Completing the square for Li₃H₃¹¹⁺ as a triangle with spokes

Nuclei 1–3 (charge 3) are at height z = 0, 0.3 from the z axis, at azimuths 0°, 120° and 240°; nuclei 4–6 (charge 1) are at height z = 0, 0.7 from the z axis, at azimuths 0°, 120° and 240°. They are held fixed. An electron in ℝ³, at distances r₁, …, r₆ from them, has H = −½Δ − 3/r₁ − 3/r₂ − 3/r₃ − 1/r₄ − 1/r₅ − 1/r₆ in atomic units. We bound its ground energy E from below by an inequality that holds point by point.

Bounds are rounded outwards (lower ones down, upper ones up), and the proved floor on W also leaves a small margin. Gaps, and the percentages of them closed, come from the printed numbers.

For any real vector field F, ‖∇ψ + Fψ‖² ≥ 0 shows that E is at least the infimum of W = V + ½div F − ½|F|², V being H's potential. With unit vectors uᵢ pointing away from the nuclei, div uᵢ = 2/rᵢ. So F = 3u₁ + 3u₂ + 3u₃ + u₄ + u₅ + u₆ cancels V exactly, but reaches |F| = 12 far away and proves only E ≥ −72.

The point group D₃h makes the sites within {1–3} and {4–6} equivalent. The distances are
site | to 1 | to 2 | to 3 | to 4 | to 5 | to 6
1 | 0 | 0.520 | 0.520 | 0.4 | 0.889 | 0.889
4 | 0.4 | 0.889 | 0.889 | 0 | 1.21 | 1.21

Keep those cusps but let F = Σ fᵢuᵢ weaken with tᵢ = rᵢ/(rᵢ + 0.6). Then V + ½div F = Σ [(fᵢ − Zᵢ)/rᵢ + ½uᵢ·∇fᵢ], Zᵢ being the charges. Tuning the coefficients, and then searching among round ones nearby, gives
f₁ = 3 − 5t₁ + 0.5t₁² + 8t₁(t₂+t₃) − t₁t₄ + 1.5t₁(t₅+t₆),
f₄ = 1 − 3.5t₄ − 8.5t₄² − 0.5t₄t₁ − 3t₄(t₂+t₃) + 1.5t₄(t₅+t₆),
and the others by symmetry. Far away every t is 1, so Σ fᵢ = 3×16.5 + 3×(−14.5) = 6 and W = −18. At some nearer points, in floating point, with W from the two rounded columns before it:
point | all tᵢ | all fᵢ | V + ½div F | ½F² | W
centroid | 0.33 0.33 0.33 0.54 0.54 0.54 | 3.53 3.53 3.53 −3.65 −3.65 −3.65 | −22.091 | 0.000 | −22.091
midway 1–4 | 0.25 0.54 0.54 0.25 0.64 0.64 | 4.35 4.22 4.22 −0.77 −5.48 −5.48 | −12.680 | 8.139 | −20.819
midway 1–2 | 0.30 0.30 0.43 0.52 0.52 0.59 | 3.64 3.64 3.43 −3.42 −3.42 −4.25 | −20.598 | 0.872 | −21.470
midway 1–5 | 0.43 0.18 0.49 0.57 0.43 0.62 | 3.67 3.68 3.47 −4.09 −2.48 −4.75 | −16.627 | 5.585 | −22.212
midway 4–5 | 0.35 0.35 0.52 0.50 0.50 0.64 | 4.19 4.19 3.93 −3.45 −3.45 −5.22 | −14.992 | 7.281 | −22.273
At a nucleus W stays finite, but can depend on the direction of approach: −22.43 ± 0.07 at 1 and −19.41 ± 1.46 at 4. The lowest value that a search finds is −23.125, at the distances 0.39, 0.38, 0.39, 0.74, 0.74, 0.74 from the nuclei. Points prove nothing between them, so interval arithmetic covers space, up to symmetry, with about 200000 boxes, and proves W ≥ −23.14 in all of them and beyond. Hence E ≥ −23.14.

W is concave in the coefficients, so tuning them is a convex problem. The proved floors below come from unrounded coefficients, tuned with a penalty on their size and a margin far away to spare boxes; the last column is the optimum without those, on sample points and uncertified. If ten million boxes give no proof, the penalty is raised, and the table counts only the last try. Gaps are measured from the top of −22.3665 ≤ E ≤ −22.3584, which 19 Sturmian shells give in 2.4 s.
terms in fᵢ | coefficients | E ≥ | gap/(−E) | boxes | time | optimum
tᵢ | 2 | −33.4 | 49% | 20000 | 0.8 s | −33.2
up to tᵢ² | 4 | −26.3 | 18% | 20000 | 0.4 s | −26.2
up to tᵢ⁴ | 8 | −24.4 | 9.1% | 1000000 | 3.2 s | −24.0
up to tᵢ², tᵢtⱼ | 10 | −23.01 | 2.9% | 500000 | 5.3 s | −22.99
up to tᵢ³, tᵢtⱼ | 12 | −22.83 | 2.1% | 2000000 | 14 s | −22.82
up to tᵢ⁴, tᵢtⱼ, tᵢ²tⱼ, tᵢtⱼ² | 26 | −22.53 | 0.77% | 2000000 | 23 s | −22.42

From the optimum −26.2, two more powers of tᵢ close 57% of the gap, and the products tᵢtⱼ instead close 84%. Leaving out one product and its symmetric partners widens the fourth row's optimal gap by under a fifth for t₁t₂ (0.520 apart), t₁t₄ (0.4 apart), t₁t₅ (0.889 apart) or t₄t₅ (1.21 apart).